The critical coupling of a finite-range well in two dimensions

(a) A particle in two dimensions has H = p² − λv, with ħ = 1, v = 2 − r² for r < 1 and v = 0 beyond. Enclose the coupling λ₁ above which it has a negative level with angular momentum ℓ = 2.
(b) As in (a), with ℓ = 3.

Bounds are rounded outwards (lower ones down, upper ones up). Gaps and percentages come from the rounded numbers as printed.

(a) Writing ψ = r²e^(2iθ)f(r) makes f a radial function in 6 dimensions, with ∇²f = f″ + 5f′/r and weight r⁵. At zero energy f ∝ 1/r⁴ outside, so f′(1) = −4f(1). Let G invert f ↦ −∇²f; here Grⁿ = ((n + 6)/4 − rⁿ⁺²)/((n + 2)(n + 6)). Then 1/λ₁ is the top eigenvalue of the positive Birman–Schwinger operator K = Gv. The trace of K is (Gv)(0) = 1/4 − 1/16 = 3/16, so λ₁ ≥ 16/3 > 5.33.

For f > 0 and g = Kf, −∇²g = vf, so Barta's inequality and the Rayleigh quotient of g give inf f/g ≤ λ₁ ≤ ∫vfg/∫vg². Integrals use ∫rⁿ = 1/(n + 6) with the weight.

With f = 3 − 2r², vf = 6 − 7r² + 2r⁴ and g = (1/480)h, where h = 190 − 240r² + 105r⁴ − 16r⁶.
  (190 − 240r² + 105r⁴ − 16r⁶)(f/g − 15/2) = 15 + 840r² − 1575r⁴/2 + 120r⁶ = r²(1 − r²)(1335/2 − 120r²) + 345r²/2 + 15 ≥ 0
  ∫vfh = 190 − 1385/4 + 269 − 437/4 + 23 − 2 = 49/2
  ∫vh² = 36100/3 − 54625/2 + 28620 − 52615/3 + 46945/7 − 25425/16 + 1936/9 − 64/5 = 5655773/5040
So λ₁ ≥ 15/2 = 7.5 and λ₁ ≤ 480·(49/2)/(5655773/5040) < 10.48.

So 7.50 ≤ λ₁ ≤ 10.48, a gap of 29% of λ₁ itself. Numerically (uncertified) λ₁ ≈ 10.419. On the same scale the lower bounds 5.33 and 7.50 miss it by 49% and 28%, and the upper by 0.59%.

(b) Writing ψ = r³e^(3iθ)f(r) makes f a radial function in 8 dimensions, with ∇²f = f″ + 7f′/r and weight r⁷. At zero energy f ∝ 1/r⁶ outside, so f′(1) = −6f(1). Let G invert f ↦ −∇²f; here Grⁿ = ((n + 8)/6 − rⁿ⁺²)/((n + 2)(n + 8)). The trace of K is (Gv)(0) = 1/6 − 1/24 = 1/8, so λ₁ ≥ 8.

Integrals use ∫rⁿ = 1/(n + 8) with the weight.

With f = 4 − 3r², vf = 8 − 10r² + 3r⁴ and g = (1/24)h, where h = 8 − 12r² + 6r⁴ − r⁶.
  (2 − r²)³(f/g − 12) = 72r² − 72r⁴ + 12r⁶ = r²(1 − r²)(60 − 12r²) + 12r² ≥ 0
  ∫vfh = 8 − 88/5 + 16 − 52/7 + 7/4 − 1/6 = 233/420
  ∫vh² = 16 − 224/5 + 56 − 40 + 35/2 − 14/3 + 7/10 − 1/22 = 227/330
So λ₁ ≥ 12 and λ₁ ≤ 24·(233/420)/(227/330) = 30756/1589 < 19.36.

So 12.00 ≤ λ₁ ≤ 19.36, a gap of 39% of λ₁ itself. Numerically (uncertified) λ₁ ≈ 19.090. On the same scale the lower bounds 8.00 and 12.00 miss it by 58% and 37%, and the upper by 1.4%.